Quantum bond vibrations in a C₂₈H₁₆ skeleton with seven six-membered rings

In a Su–Schrieffer–Heeger model without Coulomb terms, 28 π electrons in all, each of spin ½, move on 28 carbon atoms, bonded along 1–2–3–4–5–6–1, 3–10–11–12–13–14–15–16–17–8–9–10, 4–7–8, 9–14, 15–21–20–19–18–16, 18–28–27–26–25–19, 20–22–23–24–25. The one-electron matrix h has −t on each of the 34 bonds, and each t is the coordinate of its own untruncated oscillator, with the potential (t − 1)²/κ and the quantum ω. In units of an unstrained bond's hopping, κ = 0.5 and ω = 0.1. Enclose the ground energy E, counted from the free oscillators' zero-point energy.

Bounds are rounded outwards (lower ones down, upper ones up), and both terms of a bond's energy are rounded so as to lower it. The tables' gaps come from the printed numbers.

At t = 1, det(x + h) = (x − 1)²(x + 1)²(x²⁴ − 32x²² + 444x²⁰ − 3519x¹⁸ + 17665x¹⁶ − 58835x¹⁴ + 132312x¹² − 200334x¹⁰ + 199622x⁸ − 124606x⁶ + 44235x⁴ − 7195x² + 225). The occupied Hückel levels are −2.610, −2.420, −2.099, −1.843, −1.740, −1.633, −1.376, −1.202, −1.146, −1.000, −1.000, −0.783, −0.727, −0.200, which before rounding give −39.559. A Lewis structure that doubles 1–6, 2–3, 4–5, 7–8, 9–14, 10–11, 12–13, 15–21, 16–17, 18–28, 19–25, 20–22, 23–24, 26–27, at t = 1.5, gives E ≤ −14·2.5 = −35.

At any geometry the electrons' energy is at least −tr|X|, with X = h − μ, and tr|X| ≤ tr(A + XA⁻¹X)/2 for every matrix A > 0. That is quadratic in the t's, so H lies above a set of softened harmonic oscillators. For μ = 0 and a diagonal A, each atom adds −A/2. A bond gains −ct², with c the mean of 1/A on its two atoms, and its ground energy is −c/(1 − κc) + (ω/2)(√(1 − κc) − 1).
A = 2.1, as in McClelland's bound, gives E ≥ −28·1.05 − 34(0.625 + 0.0064) = −50.8676. Better, take A = 1.9 on the 16 atoms with two bonds and 2.3 on the twelve atoms with three bonds:
nine bonds of type 2–2: c = 10/19, 1 − κc = 14/19, energy −0.7143 − 0.0071
14 bonds of type 2–3: c = 210/437, 1 − κc = 332/437, energy −0.6326 − 0.0065
eleven bonds of type 3–3: c = 10/23, 1 − κc = 18/23, energy −0.5556 − 0.0058
So E ≥ −(16·1.9 + 12·2.3)/2 − 9·0.7214 − 14·0.6391 − 11·0.5614 = −50.6154.

From above, relaxing the bonds to t = 1 + κp, with p the bond order, moves the levels to −3.32, −3.10, −2.71, −2.40, −2.28, −2.12, −1.77, −1.57, −1.51, −1.30, −1.27, −1.05, −0.98, −0.31, at an elastic cost of 5.911. From the unrounded levels, that determinant gives E ≤ −45.448, and mixing in states with one phonon and one electron–hole pair gives E ≤ −45.533 (0.2 s). The unrounded levels' HOMO–LUMO gap goes from 0.401 to 0.629. The tables give upper minus lower bound relative to the upper bound's gain over Hückel, here 5.974. The choice A = |X|, with μ at the Fermi level, makes the inequality exact at one geometry. At the relaxed one its diagonal is 1.75, 1.73, 1.99, 2.07, 1.69, 1.77, 1.57, 2.05, 2.00, 2.02, 1.69, 1.78, 1.69, 2.02, 2.00, 2.00, 1.59, 2.02, 2.00, 2.05, 1.60, 1.65, 1.79, 1.65, 2.07, 1.67, 1.78, 1.68. The first two rows are worked above, and each later bound is a separate certificate with a full matrix A.
A | E ≥ | gap
a number | −50.8676 | 89%
by number of bonds | −50.6154 | 85%
|X| with every t ≈ 1.29 | −45.946 | 6.9%
|X| at the relaxed geometry | −45.815 | 4.7%
optimized (40 ms) | −45.805 | 4.6%

At the relaxed geometry the comparison potential touches the true one and is convex, so for classical nuclei that geometry is the global minimum (to 10⁻⁶ in energy). The optimized A leaves frequencies of 0.64 to 0.89 times ω. Against the determinant it loses 0.357, 2.5% of that in the potential's minimum and 97.5% in zero-point energy, while the phonon admixture gains 0.085. Uncertified:
bonds | Hückel p | relaxed t | mean t in the lower bound
1–2, 23–24 | 0.69 | 1.35 | 1.35
1–6 | 0.62 | 1.30 | 1.30
2–3 | 0.60 | 1.30 | 1.30
3–4, 19–25 | 0.53 | 1.27 | 1.27
3–10 | 0.45 | 1.22 | 1.22
4–5 | 0.56 | 1.28 | 1.28
4–7 | 0.54 | 1.26 | 1.27
5–6 | 0.71 | 1.36 | 1.36
7–8 | 0.64 | 1.34 | 1.33
8–9 | 0.47 | 1.23 | 1.23
8–17, 20–21 | 0.51 | 1.24 | 1.25
9–10, 9–14 | 0.55 | 1.28 | 1.28
10–11 | 0.59 | 1.30 | 1.30
11–12 | 0.68 | 1.34 | 1.34
12–13 | 0.65 | 1.32 | 1.32
13–14 | 0.62 | 1.32 | 1.31
14–15 | 0.42 | 1.20 | 1.20
15–16 | 0.47 | 1.22 | 1.22
15–21, 16–17 | 0.69 | 1.37 | 1.35
16–18 | 0.43 | 1.20 | 1.20
18–19 | 0.54 | 1.27 | 1.27
18–28 | 0.63 | 1.33 | 1.32
19–20 | 0.51 | 1.25 | 1.25
20–22 | 0.60 | 1.31 | 1.30
22–23 | 0.64 | 1.31 | 1.32
24–25, 25–26 | 0.55 | 1.27 | 1.27
26–27 | 0.70 | 1.36 | 1.35
27–28 | 0.64 | 1.31 | 1.31

one change | range of relaxed t | E ≥, relaxed A | E ≥, optimized A | E ≤ | gap
ω = 0.03 | as above | −45.559 | −45.558 | −45.474 | 1.4%
ω = 0.3 | as above | −46.547 | −46.474 | −45.676 | 13%
ω = 0.5 | as above | −47.279 | −47.105 | −45.795 | 21%
ω = 1 | as above | −49.108 | −48.583 | −46.029 | 39%
κ = 0.1 | 1.04 to 1.07 | −40.818 | −40.818 | −40.754 | 5.4%
κ = 0.2 | 1.08 to 1.14 | −42.073 | −42.070 | −41.949 | 5.1%
κ = 0.3 | 1.12 to 1.22 | −43.323 | −43.318 | −43.143 | 4.9%
κ = 1.2 | 1.41 to 1.96 | −54.491 | −54.465 | −53.927 | 3.7%
κ = 1.5 | 1.48 to 2.25 | unstable | −58.179 | −57.551 | 3.5%